Certifying the spin gap of [12]annulene in the Hubbard model

The molecule is C₁₂H₁₂, with the SMILES C1=CC=CC=CC=CC=CC=C1. Its 12 carbons, numbered in that order, have one π orbital each, and the 12 bonds are 1–2–…–12 and 1–12. The Hamiltonian is H = −t Σ hᵢⱼ + U Σ nᵢ↑nᵢ↓, where hᵢⱼ = Σσ (c†ᵢσ cⱼσ + h.c.) hops along a bond. Here t = 1 and U = 1, so energies are in units of t.

For 12 π electrons in this finite lattice model, E(S) is the lowest energy with total spin S. Which spin lies lowest, and by how much?

Bounds are rounded outwards (lower ones down, upper ones up). Gaps and percentages come from the rounded numbers.

The Hückel levels are ±2, ±1.732 (twice), ±1 (twice) and 0 (twice), so 12 free electrons leave an open shell, with two in the two orbitals at 0. That level is spanned by |1⟩ − |3⟩ + |5⟩ − |7⟩ + |9⟩ − |11⟩ and |2⟩ − |4⟩ + |6⟩ − |8⟩ + |10⟩ − |12⟩, which share no atom. Atoms 1, 3, 5, 7, 9 and 11 form one sublattice, against six in the other, so Lieb's theorem gives S = 0, but not the size of the gap. The table has the first four of the seven possible spins.

S | multiplets | free electrons | E(S) ≤ (Lanczos vector)
0 | 226,512 | −14.93 | −12.2492
1 | 382,239 | −14.93 | −12.2041
2 | 196,625 | −12.93 | −10.5458
3 | 44,044 | −10.93 | −8.8143

The trial states suggest Δ = E(1) − E(0) ≈ 0.0451, but a positive lower bound on Δ needs a lower bound on E(1) above −12.2492. We minimize ⟨H⟩ over moments for which ⟨A†B⟩ is a positive semidefinite matrix, and verify the dual solution in interval arithmetic. The sector enters as ⟨A†Z⟩ = 0 for Z = Σnᵢ − 12 and the total Sᶻ − S and S⁺, which annihilate a multiplet's top state. Moments are averaged over particle–hole conjugation and the 24 permutations of the atoms that preserve H. Rung 0 draws A and B from 1, cᵢσ, nᵢ, nᵢ↑nᵢ↓, cᵢ↑cᵢ↓ and the spins Sᵢ, and each later rung adds a family, all together with adjoints, spin-rotated images and i ↔ j.

rung | added | moments | seconds | E(0) ≥ | E(1) ≥ | Δ ≥ | Δ ≤
0 | – | 28 and 44 | 0.2 | −14.9283 | −14.9283 | −2.6791 | 2.7242
1 | nᵢ↓cᵢ↑ on the 12 atoms | 34 and 56 | 0.2 | −12.6543 | −12.3706 | −0.1214 | 0.4502
2 | Sᶻᵢcⱼ↑ + S⁻ᵢcⱼ↓ on the 12 bonds | 52 and 94 | 0.3 | −12.4328 | −12.3061 | −0.0569 | 0.2287
3 | Sᶻᵢcₖ↑ + S⁻ᵢcₖ↓ on the 12 pairs i, k two bonds apart | 81 and 153 | 0.7 | −12.4245 | −12.2775 | −0.0283 | 0.2204
4 | c†ᵢσ cⱼσ′ and cᵢσ cⱼσ′ on the 12 bonds | 117 and 221 | 1.1 | −12.4152 | −12.2722 | −0.0230 | 0.2111
5 | nᵢcⱼ↑ on the 12 bonds | 151 and 292 | 1.6 | −12.4107 | −12.2596 | −0.0104 | 0.2066
6 | c†ⱼ↓cᵢ↑cᵢ↓ on the 12 bonds | 194 and 381 | 2.6 | −12.3960 | −12.2370 | 0.0122 | 0.1919
7 | the spin-½ parts of c†cc, one factor per atom, on the 12 connected triples | 368 and 745 | 20 | −12.3364 | −12.2240 | 0.0252 | 0.1323

Rung 6 is the first to prove Δ > 0, and the last bracket is 237% as wide as the expected gap. For the other spins, rung 1 without the condition on S⁺ gives E(S) ≥ −10.9194 for all S ≥ 2. So the ground state is a singlet, and these bounds put every other spin at least 0.0252 higher. The differences of each rung's two lower bounds, 0.2837, 0.1267, 0.1470, 0.1430, 0.1511, 0.1590 and 0.1124 from rung 1 on, are only estimates. At rung 7, a rotation-invariant mixture with only ⟨S²⟩ ≥ 2 has 368 moments and gives E(1) ≥ −12.3251, a loss of 0.1011. Keeping Sᶻ = 1 but dropping the condition on S⁺ gives −12.2240, with no loss at these digits.

Some uncertified moments at rung 7, beside the symmetry-averaged trial states', are:

moment | S = 0, optimum | S = 0, trial | S = 1, optimum | S = 1, trial
⟨Sᶻ₁⟩ | 0.000 | 0.000 | 0.083 | 0.083
⟨h₁₂⟩ | 1.224 | 1.224 | 1.225 | 1.227
electrons per orbital at −1.732 | 1.985 | 1.986 | 1.988 | 1.988
electrons per orbital at −1.000 | 1.982 | 1.977 | 1.976 | 1.982
electrons per orbital at 0.000 | 1.000 | 1.000 | 1.000 | 1.000
electrons per orbital at 1.000 | 0.018 | 0.023 | 0.024 | 0.018

For other values of U the first rungs give these lower bounds on Δ.

U | E(0) ≤ | E(1) ≤ | difference | rung 1 | rung 2 | rung 3 | rung 4 | rung 5 | rung 6 | rung 7
2 | −10.041 | −9.895 | 0.146 | −0.388 | −0.150 | −0.088 | −0.075 | −0.050 | 0.009 | 0.051
4 | −6.920 | −6.670 | 0.250 | −0.804 | −0.318 | −0.184 | −0.172 | −0.145 | −0.057 | 0.027
8 | −3.962 | −3.796 | 0.166 | −0.827 | −0.364 | −0.173 | −0.170 | −0.158 | −0.093 | −0.043
16 | −2.065 | −1.978 | 0.087 | −0.488 | −0.241 | −0.085 | −0.084 | −0.081 | −0.061 | −0.042